Two electrons in an elliptic quantum dot in a magnetic field

Two electrons in a trap with frequencies 1 and 1.2, and a magnetic field of cyclotron frequency 1.5, have the relative Hamiltonian H = p² + ¼[1.5625x² + 2.0025y²] − 0.75L + λ/r on ℝ², in oscillator units, with λ = 2 and L the angular momentum. E₁ ≤ E₂ ≤ … are its singlet levels that are even under inversion.

Bounds, including ρ, are rounded outwards (lower ones down, upper ones up), and the starting bound on E₅ is lowered by a further 0.001. Gaps come from the printed numbers.

At λ = 0 the modes have frequencies ½[√(2.2² + 1.5²) ∓ √(0.2² + 1.5²)], so the levels 0.5747(i + ½) + 2.0880(j + ½), with i + j even, begin with 1.3314 at (0, 0), 2.4808 at (2, 0), 3.6302 at (4, 0), 3.9941 at (1, 1) and 4.7796 at (6, 0). The tangent 2/r ≥ 3/1.64 − r²/1.64³ takes 0.90684 off each squared trap frequency, leaving modes 0.1318 and 1.6908. So E₁ ≥ 2.740 from 1.8293 + 0.5 × 0.1318 + 0.5 × 1.6908 and E₂ ≥ 3.004 from 1.8293 + 2.5 × 0.1318 + 0.5 × 1.6908.

Trial functions are rᵏ exp(ilθ) exp(−0.325r²), with θ the angle from the x axis and |l| ≤ k ≤ D, where the two lowest powers of l = 0 enter only as 1 + λr to keep ⟨H²⟩ finite. H sends rᵏ to (l² − k²)rᵏ⁻² + λrᵏ⁻¹ + (1.3k + 1.3 − 0.75l)rᵏ + (0.078125 − 0.11 cos²θ)rᵏ⁺², and between l = −2, 0 and 2, cos²θ has diagonal 1/2, 1/2, 1/2 and couplings 1/4 and 1/4.

Levels rise with λ, and if Eₙ₊₁ ≥ ρ, a state with mean η < ρ and variance σ² proves Eₙ ≥ η − σ²/(ρ − η). So start from E₅ ≥ 4.778, and raise λ while the Ritz value of E₄ (D = 28) stays under that.
λ | Ritz values just below η | η − σ²/(ρ − η) | from here on
0.7 | 2.20, 2.86, 3.91 | 4.6932 − (2.4×10⁻²⁶)/(4.778 − 4.6932) | E₄ ≥ 4.693

At λ = 2, take ρ = 4.693. On the lowest three Ritz vectors, each negative eigenvalue μ of H − ρ against (H − ρ)² gives one of Lehmann's lower bounds ρ + 1/μ, from E₃ down. E₁'s gap is relative to its Coulomb shift 2.01.
D | functions | E₃ | E₂ | E₁ | σ² for E₁ | gap | time
4 | 12 | [4.13, 4.48] | [3.5658, 3.5693] | [3.33684, 3.33740] | 0.00053 | 0.028% | 9 ms
6 | 24 | [4.394, 4.414] | [3.568161, 3.568209] | [3.3371918, 3.3371982] | 8.4×10⁻⁶ | 0.00032% | 10 ms
8 | 40 | [4.41021, 4.41089] | [3.56819101, 3.56819179] | [3.337195569, 3.337195656] | 1.2×10⁻⁷ | 4.3×10⁻⁶% | 20 ms
Neither 2.4808 nor 3.004 could have served as Temple's ρ for E₁. E₁'s trial state has weights 0.0008, 0.7674, 0.2266, 0.0051 in l = −2, 0, 2, 4, and under 0.0001 in each other l.